Lowest level of an undecomino with hard, free and attractive walls

· · · A
B C D E
F G H I
J K · ·

In the union of these 11 unit squares, a particle has the energy ∫|∇ψ|² + ∮αψ², so that ∂ψ/∂n + αψ = 0 on the boundary. Here α = −0.5 along the right of AEI; α = 0 (free, or Neumann) along the left of BFJ, the bottom of HI and the top of A; and α = ∞ (hard, ψ = 0) on every other wall. Bound the lowest eigenvalue λ, in the continuum, and decide its sign. Also bound s = ∫ψ² over the wall with α = −0.5, for the normalized ground state.

Bounds are rounded outwards (lower ones down, upper ones up). Gaps and the bounds on s come from the printed numbers.

Along a straight run of squares, the energy per unit probability is at least the lowest level of an interval with the same length and end coefficients.

direction | runs | length | α at the ends | level ≥
along x | A | 1 | −0.5, ∞ | 1.358
along x | BCDE, FGHI | 4 | −0.5, 0 | −0.267
along x | JK | 2 | 0, ∞ | 0.616
along y | AEI | 3 | 0, 0 | 0
along y | BFJ, CGK | 3 | ∞, ∞ | 1.096
along y | DH | 2 | 0, ∞ | 0.616

No square's two runs are cheaper than E's, so slicing gives λ ≥ −0.267.

From above, try a piecewise bilinear ψ with these corner values:

 ·  ·  ·  0  4
 0  0  0  0  7
 0  0  2  6 12
 0  0  0  8 15
 0  0  0  ·  ·

Summed over A to K, ∫|∇ψ|² = (204 + 0 + 16 + 136 + 436 + 0 + 16 + 232 + 292 + 0 + 0)/6 = 222 and ∫ψ² = (372 + 0 + 16 + 208 + 1624 + 0 + 16 + 688 + 3928 + 0 + 0)/36 = 571/3. The integral of ψ² is 919/3 where α = −0.5. So λ ≤ 413/1142 ≤ 0.3617.

Hersch's method gives each shared edge its own number p, and adds p∫ψ² over that edge to the energy on one side and −p∫ψ² on the other, which changes nothing in total. Each square then separates into intervals with these Robin coefficients at their ends (α at walls), and λ is at least the lowest square's level. The table gives each interval's two coefficients and its ground state, with rounded constants and coordinates measured within the square, and adds up the exact levels, each rounded down.

square | x ends: ground state | y ends: ground state | level ≥
A | (∞, −0.5): sin(1.17x) | (−0.86, 0): cosh(1.08(1−y)) | 1.358 − 1.173 = 0.185
B | (0, −0.89): cosh(1.11x) | (−0.48, ∞): sin(1.19(1−y)) | −1.228 + 1.407 = 0.179
C | (0.89, −0.84): sinh(0.829x + 1.7) | (−0.69, ∞): sin(0.935(1−y)) | −0.687 + 0.874 = 0.187
D | (0.84, −1.11): cosh(1.15x + 0.94) | (−0.44, ∞): sin(1.23(1−y)) | −1.312 + 1.503 = 0.191
E | (1.11, −0.5): sin(0.214x + 0.19) | (−0.38, 0.86): sin(0.363(1−y) + 0.40) | 0.045 + 0.131 = 0.176
F | (0, −0.59): cosh(0.852x) | (0.51, 0.48): cos(0.956y − 0.49) | −0.727 + 0.913 = 0.186
G | (0.59, −1.28): cosh(1.35x + 0.47) | (2.01, 0.69): cos(1.41y − 0.96) | −1.821 + 1.995 = 0.174
H | (1.28, −0.67): sinh(0.454x + 0.37) | (0, 0.44): cos(0.618y) | −0.207 + 0.382 = 0.175
I | (0.67, −0.5): sinh(0.395x + 0.68) | (0, 0.38): cos(0.580y) | −0.157 + 0.336 = 0.179
J | (0, −0.85): cosh(1.07x) | (∞, −0.51): sin(1.15y) | −1.155 + 1.333 = 0.178
K | (0.85, ∞): sin(1.98(1−x)) | (∞, −2.01): sinh(1.93y) | 3.908 − 3.712 = 0.196

Hence λ ≥ 0.174, set by G. Subdividing tightens this. Each row below uses the optimal p on its grid for the lower bound, and Rayleigh–Ritz with piecewise biquadratic functions for the upper one. The best trial state's kinetic energy is 0.966. Graded parts grow as 1:3:5:… from both ends.

parts per side | numbers p | functions | lower | upper | gap/kinetic energy | time
1 | 14 | 45 | 0.179 | 0.270 | 9.4% | 8 ms
2 equal | 72 | 179 | 0.204 | 0.259 | 5.7% | 20 ms
4 graded | 320 | 711 | 0.226 | 0.249 | 2.4% | 40 ms
8 graded | 1344 | 2831 | 0.2372 | 0.2460 | 0.91% | 0.1 s
16 graded | 5504 | 11295 | 0.2415 | 0.2449 | 0.35% | 0.4 s

The attraction is too weak to pull λ below zero, which the printed certificate is the first to prove.

If α = −0.5 is changed to β, the old ground state shows that the new level is at most 0.2449 + (β + 0.5)s.

β | lower | upper | hence
−0.75 | −0.1682 | −0.1648 | s ≤ 1.66
−0.55 | 0.1664 | 0.1711 | s ≤ 1.57
−0.45 | 0.3101 | 0.3155 | s ≥ 1.30
−0.25 | 0.5537 | 0.5609 | s ≥ 1.23

The best biquadratic trial state has s = 1.44.